A waveguide of width 4 with one bulge

x | 0 | 2 | 8 | 12 | 14 | 20
ceiling | 4 | 3 | 0 | 2 | 6 | 0
floor | 0 | −1 | −2 | −3 | −2 | −4

Two hard walls run straight between these heights, and level beyond them. Bound the eigenvalues λₙ of −∇² below the continuum.

Bounds are rounded outwards (lower ones down, upper ones up), and all levels with the potential V are rounded down. Gaps and percentages come from the printed numbers.

The continuum's edge is π²/16 = 0.6168503. A cross-section of width w costs at least V = π²/w², so the lowest level of −f″ + Vf is a lower bound. Trial states f(x) times the local transverse ground state instead see W = V + (π²(a² + ab + b²)/3 + (a − b)²/4)/w², where a and b are the floor's and ceiling's slopes. So every level of −f″ + Wf is an upper bound (Born–Huang).

x | w | a, b | Ww²
0 to 2 | 4 | −1/2, −1/2 | 5π²/4 = 12.34
2 to 8 | 4 to 2 | −1/6, −1/2 | 121π²/108 + 1/36 = 11.09
8 to 12 | 2 to 5 | −1/4, 1/2 | 17π²/16 + 9/64 = 10.63
12 to 14 | 5 to 8 | 1/2, 2 | 11π²/4 + 9/16 = 27.70
14 to 20 | 8 to 4 | −1/3, −1 | 40π²/27 + 1/9 = 14.73

At the energy edge − κ², the solution that decays on the left starts with f′/f = κ. By Sturm, a level lies lower exactly if f has a node or ends with f′/f < −κ. In unit steps, integrate with each step's least V at κ = 0.58, and with its largest W at κ = 0.26. The integration carries unrounded values.

to x | w there | least V | f′/f | largest W | f′/f
1 | 4 | 0.617 | 0.580 | 0.771 | 0.376
2 | 4 | 0.617 | 0.580 | 0.771 | 0.431
3 | 11/3 | 0.617 | 0.580 | 0.825 | 0.490
4 | 10/3 | 0.734 | 0.648 | 0.998 | 0.617
5 | 3 | 0.888 | 0.750 | 1.232 | 0.782
6 | 8/3 | 1.097 | 0.876 | 1.559 | 0.972
7 | 7/3 | 1.388 | 1.029 | 2.036 | 1.196
8 | 2 | 1.813 | 1.219 | 2.771 | 1.474
9 | 11/4 | 1.305 | 1.037 | 2.657 | 1.453
10 | 7/2 | 0.806 | 0.788 | 1.405 | 0.992
11 | 17/4 | 0.546 | 0.599 | 0.868 | 0.674
12 | 5 | 0.395 | 0.450 | 0.588 | 0.428
13 | 13/2 | 0.234 | 0.276 | 1.108 | 0.662
14 | 8 | 0.154 | 0.112 | 0.656 | 0.466
15 | 22/3 | 0.154 | −0.018 | 0.274 | 0.107
16 | 20/3 | 0.184 | −0.120 | 0.331 | −0.114
17 | 6 | 0.222 | −0.205 | 0.409 | −0.297
18 | 16/3 | 0.274 | −0.266 | 0.518 | −0.469
19 | 14/3 | 0.347 | −0.271 | 0.677 | −0.632
20 | 4 | 0.453 | −0.145 | 0.921 | −0.689

The first ends above −0.58 with no node, so no level is below 0.2804. The second ends below −0.26, so λ₁ ≤ 0.5493. These and finer steps give these levels, where with V only the first is a bound:

step | levels with V | with W
1 | 0.2876, 0.5361 | 0.5447
1/4 | 0.3090, 0.5685 | 0.4971
1/32 | 0.3163, 0.5784 | 0.4850

Cutting off a lead 1.5 widths down with a Robin wall of coefficient κ leaves a tail that costs at least its threshold minus κ². So λₙ is at least the smaller of that and the cut region's n-th level, which finite elements bound by Lehmann–Goerisch. The same functions, with tails that decay at the rate κ, give upper bounds. Binding is the edge minus the upper bound.

n | κ | lower | upper | binding/edge | gap/binding
1 | 0.4557 | 0.409080 | 0.409082 | 33.7% | 0.00096%

Neumann cuts at x = 0 and 20 leave level 2 at or above 0.6531, so exactly one level lies below the edge. Of the binding energy of λ₁, in steps of 1/32, V gives 145%, and W gives 63%. The stepped V also has one spurious level.